Ground state of 8 logarithmic charges on the interval (0, 1) beside 2 fixed charges

8 classical unit charges move on the interval (0, 1), with the pair energy −ln|x − x′|. Each also has the energy U(x) = −2 ln|x| − 3 ln|x − 1|, from a charge 2 fixed at 0 and a charge 3 fixed at 1. Find the lowest energy E₀, and how close small clusters come to it from below.

Bounds are rounded outwards (lower ones down, upper ones up). Gaps come from the printed bounds.

With the order fixed, every term is convex, so the energy lies above its tangent plane and a stationary point is that sector's minimum. Following Stieltjes, let y = Π(x − x_i). The force on x_i from the other mobile charges is y″/(2y′), and must equal U′ = −2/x − 3/(x − 1). So (x² − x)y″ + (10x − 4)y′ vanishes at all 8 zeros of y, and is a multiple of y. The leading power fixes the factor as 136.

The operator acts as x ↦ 10x − 4, x² ↦ 22x² − 10x, x³ ↦ 36x³ − 18x², x⁴ ↦ 52x⁴ − 28x³, x⁵ ↦ 70x⁵ − 40x⁴, x⁶ ↦ 90x⁶ − 54x⁵, x⁷ ↦ 112x⁷ − 70x⁶, x⁸ ↦ 136x⁸ − 88x⁷. Matching powers from the top, each coefficient is the one before times −11/3, −35/23, −9/11, −10/21, −7/25, −3/19, −5/63, −1/34, so y is proportional to the shifted Jacobi polynomial 22287x⁸ − 81719x⁷ + 124355x⁶ − 101745x⁵ + 48450x⁴ − 13566x³ + 2142x² − 170x + 5, with zeros at 0.067, 0.152, 0.259, 0.382, 0.514, 0.646, 0.769, 0.879.

The energy needs only symmetric functions. The discriminant Π(x_i − x_j)² is 3⁻⁸·5⁶·13⁷·17⁻⁷·19⁻⁹·23⁻¹³, while |y(0)| = 3⁻¹·5·17⁻¹·19⁻¹·23⁻¹ and |y(1)| = 13·17⁻¹·19⁻¹·23⁻¹. So
E₀ = 6 ln 3 − 5 ln 5 − 6.5 ln 13 + 8.5 ln 17 + 9.5 ln 19 + 11.5 ln 23,
which lies between 69.984980 and 69.984981.

Cluster bounds, for comparison. Averaging over all subsets of m charges, E is 56/(m(m − 1)) times the mean energy of a subset in the weaker field tU, with t = (m − 1)/7. The same equation gives a subset's minimum. The last column is the gap per pair, relative to the unit coupling.
m | t | polynomial | best positions | minimum | factor | lower bound | gap
2 | 1/7 | 204x² − 187x + 22 | 0.139, 0.778 | 1.79254 | 28 | 50.191 | 71%
3 | 2/7 | 5576x³ − 7667x² + 2805x − 220 | 0.108, 0.447, 0.821 | 6.32846 | 28/3 | 59.065 | 39%
4 | 3/7 | 14790x⁴ − 27115x³ + 16269x² − 3553x + 209 | 0.092, 0.31, 0.589, 0.843 | 13.55893 | 14/3 | 63.275 | 24%
5 | 4/7 | 7443960x⁵ − 17059075x⁴ + 14183950x³ − 5189250x² + 795685x − 37444 | 0.082, 0.24, 0.447, 0.666, 0.856 | 23.51988 | 14/5 | 65.855 | 15%
6 | 5/7 | … | 0.075, 0.199, 0.359, 0.538, 0.713, 0.866 | 36.23465 | 28/15 | 67.638 | 8.4%
7 | 6/7 | … | 0.07, 0.171, 0.3, 0.447, 0.6, 0.746, 0.873 | 51.71918 | 4/3 | 68.958 | 3.7%